Counting the bound states of the well e^(−r) + 30e^(−3r)

In the continuum in three dimensions, H = −∇² + V(r) (ħ = 1, mass ½), with V(r) = −30(e^(−r) + 30e^(−3r)). For E = 0, −80 and −200, limit the number N(ℓ) of levels below E with angular momentum ℓ, and the total Σ(2ℓ + 1)N(ℓ).

Limits and their constants are rounded outwards to the digits shown (lower ones down, upper ones up), before being turned into whole counts. The tables' limits and the percentages come from the printed numbers.

In t = ln r, N(ℓ) counts the levels of −d²/dt² − q below −λ², where λ = ℓ + ½ and q = r²(E − V). At E = 0, q = 30r²e^(−r) + 900r²e^(−3r), which peaks at r ≈ 0.73. As q ≤ 61.39 ≤ 8.5², only ℓ ≤ 7 can count (Hardy). Each nodal interval needs its own share of ∫q₊^p dt, where q₊ = max(q, 0) (Bargmann for p = 1, otherwise Glaser–Martin–Grosse–Thirring):
∫q₊ dt = 130, times 1/2, gives N ≤ 65.00/λ
∫q₊² dt = 42825/8 ≈ 5353.1, times 3/16, gives N ≤ 1004/λ³
∫q₊⁴ dt ≈ 1.3767×10⁷, times 945/8192, gives N ≤ 1589000/λ⁷
∫√q₊ dt ≈ 24.7872, times 2/π, gives N ≤ 15.79, as V is monotonic (Calogero–Cohn)
Solvable wells in t, with y ∝ r^b, give both limits. Pöschl and Teller's c + Ay/(1 + y)² has ⌈(√(A + b²/4) − 2√(λ² − c))/b − ½⌉ levels. A negative count means none. Interval arithmetic proves:
(a) Aimed at ℓ = 0, y = (r/0.69)^(3/2) allows q ≥ −5 + 212y/(1 + y)², so N ≥ ⌈9.219 − 4√(λ² + 5)/3⌉.
(b) Aimed at ℓ = 5, y = (r/0.7)² allows q ≤ 4.76 + 232y/(1 + y)², so N ≤ ⌈7.133 − √(λ² − 4.76)⌉ for λ² > 4.76.
(c) Aimed at ℓ = 0, y = (r/0.67)² allows q ≤ 0.17 + 336y/(1 + y)², so N ≤ ⌈8.679 − √(λ² − 0.17)⌉.
The table has the three integral limits that depend on λ, which are to be rounded down, and the lettered ones, which are to be rounded up. Then come the range that all the limits prove, Calogero and Cohn's included, and the true N from a validated node count.
ℓ | p=1 | p=2 | p=4 | (a) | (b) | (c) | proved | N
0 | 130 | 8040 | 204000000 | 6.16 | none | 8.40 | 7–9 | 8
1 | 43.4 | 298 | 93100 | 5.62 | none | 7.24 | 6–8 | 7
2 | 26.0 | 64.3 | 2610 | 4.74 | 5.92 | 6.22 | 5–6 | 6
3 | 18.6 | 23.5 | 247 | 3.68 | 4.40 | 5.21 | 4–5 | 5
4 | 14.5 | 11.1 | 42.6 | 2.51 | 3.20 | 4.20 | 3–4 | 4
5 | 11.9 | 6.04 | 10.5 | 1.30 | 2.09 | 3.20 | 2–3 | 2
6 | 10.0 | 3.66 | 3.25 | 0.05 | 1.02 | 2.20 | 1–2 | 1
7 | 8.67 | 2.38 | 1.20 | −1.22 | −0.04 | 1.20 | 0 | 0
The total, 165, is bracketed by 7 + 18 + 25 + 28 + 27 + 22 + 13 = 140 and 9 + 24 + 30 + 35 + 36 + 33 + 26 = 193. For ℓ ≤ 7, Bargmann alone allows 1012, and all the integrals 459. Numerically, as λ rises from ½, N drops at λ ≈ 0.657, 1.782, 2.754, 3.654, 4.560, 5.490, 6.433 and 7.377. These have Σλ ≈ 32.707 and Σλ³ ≈ 1003.6, which are 50% and 99.96% of their Lieb–Thirring limits, 65.00 and 1004.

At E = −80, q = 10r²(−8 + 3e^(−r) + 90e^(−3r)), which peaks at r ≈ 0.47 and vanishes at 0.864. As q ≤ 35.01 ≤ 6.5², only ℓ ≤ 5 can count. The integrals are about 49.678, 1212.4, 1046500 and 12.358, so N ≤ 24.84/λ, 227.4/λ³, 120800/λ⁷ and 7.87.
Morse's c + A(2y − y²) has ⌈(√A − √(λ² − c))/|b| − ½⌉ levels.
(a) Aimed at ℓ = 4, y = r/0.47 allows q ≥ −19.21 + 54(2y − y²), so N ≥ ⌈6.848 − √(λ² + 19.21)⌉.
(b) Aimed at ℓ = 0, y = (r/0.49)^(3/2) allows q ≥ −0.44 + 35(2y − y²), so N ≥ ⌈3.444 − 2√(λ² + 0.44)/3⌉.
(c) Aimed at ℓ = 4, y = (r/0.44)³ allows q ≤ 9.15 + 108y/(1 + y)², so N ≤ ⌈3.000 − 2√(λ² − 9.15)/3⌉ for λ² > 9.15.
(d) Aimed at ℓ = 0, y = (r/0.42)² allows q ≤ 0.01 + 144y/(1 + y)², so N ≤ ⌈5.521 − √(λ² − 0.01)⌉.
ℓ | p=1 | p=2 | p=4 | (a) | (b) | (c) | (d) | proved | N
0 | 49.7 | 1820 | 15500000 | 2.43 | 2.89 | none | 5.04 | 3–6 | 4
1 | 16.6 | 67.4 | 7080 | 2.21 | 2.35 | none | 4.03 | 3–5 | 3
2 | 9.94 | 14.6 | 198 | 1.80 | 1.71 | none | 3.03 | 2–4 | 2
3 | 7.10 | 5.31 | 18.8 | 1.23 | 1.06 | 1.83 | 2.03 | 2 | 2
4 | 5.52 | 2.50 | 3.24 | 0.56 | 0.41 | 0.78 | 1.03 | 1 | 1
5 | 4.52 | 1.37 | 0.80 | −0.19 | −0.25 | −0.06 | 0.03 | 0 | 0
The total, 46, is bracketed by 3 + 9 + 10 + 14 + 9 = 45 and 6 + 15 + 20 + 14 + 9 = 64.

At E = −200, q = 10r²(−20 + 3e^(−r) + 90e^(−3r)), which peaks at r ≈ 0.32 and vanishes at 0.532. As q ≤ 17.04 ≤ 4.5², only ℓ ≤ 3 can count. The integrals are about 22.077, 259.03, 52567 and 8.0088, so N ≤ 11.04/λ, 48.57/λ³, 6064/λ⁷ and 5.10.
(a) Aimed at ℓ = 2, y = (r/0.32)^(5/4) allows q ≥ −5.18 + 22(2y − y²), so N ≥ ⌈3.252 − 4√(λ² + 5.18)/5⌉.
(b) Aimed at ℓ = 0, y = (r/0.32)^(3/2) allows q ≥ −0.57 + 17(2y − y²), so N ≥ ⌈2.248 − 2√(λ² + 0.57)/3⌉.
(c) Aimed at ℓ = 2, y = (r/0.29)³ allows q ≤ 2.9 + 60y/(1 + y)², so N ≤ ⌈2.130 − 2√(λ² − 2.9)/3⌉ for λ² > 2.9.
(d) Aimed at ℓ = 0, y = (r/0.24)^(5/2) allows q ≤ 0.12 + 88y/(1 + y)², so N ≤ ⌈3.286 − 4√(λ² − 0.12)/5⌉.
ℓ | p=1 | p=2 | p=4 | (a) | (b) | (c) | (d) | proved | N
0 | 22.1 | 389 | 777000 | 1.38 | 1.64 | none | 2.998 | 2–3 | 2
1 | 7.36 | 14.4 | 355 | 1.07 | 1.12 | none | 2.12 | 2–3 | 2
2 | 4.42 | 3.11 | 9.94 | 0.54 | 0.50 | 0.91 | 1.31 | 1 | 1
3 | 3.16 | 1.14 | 0.95 | −0.09 | −0.14 | 0.10 | 0.50 | 0 | 0
The total, 13, is bracketed by 2 + 6 + 5 = 13 and 3 + 9 + 5 = 17.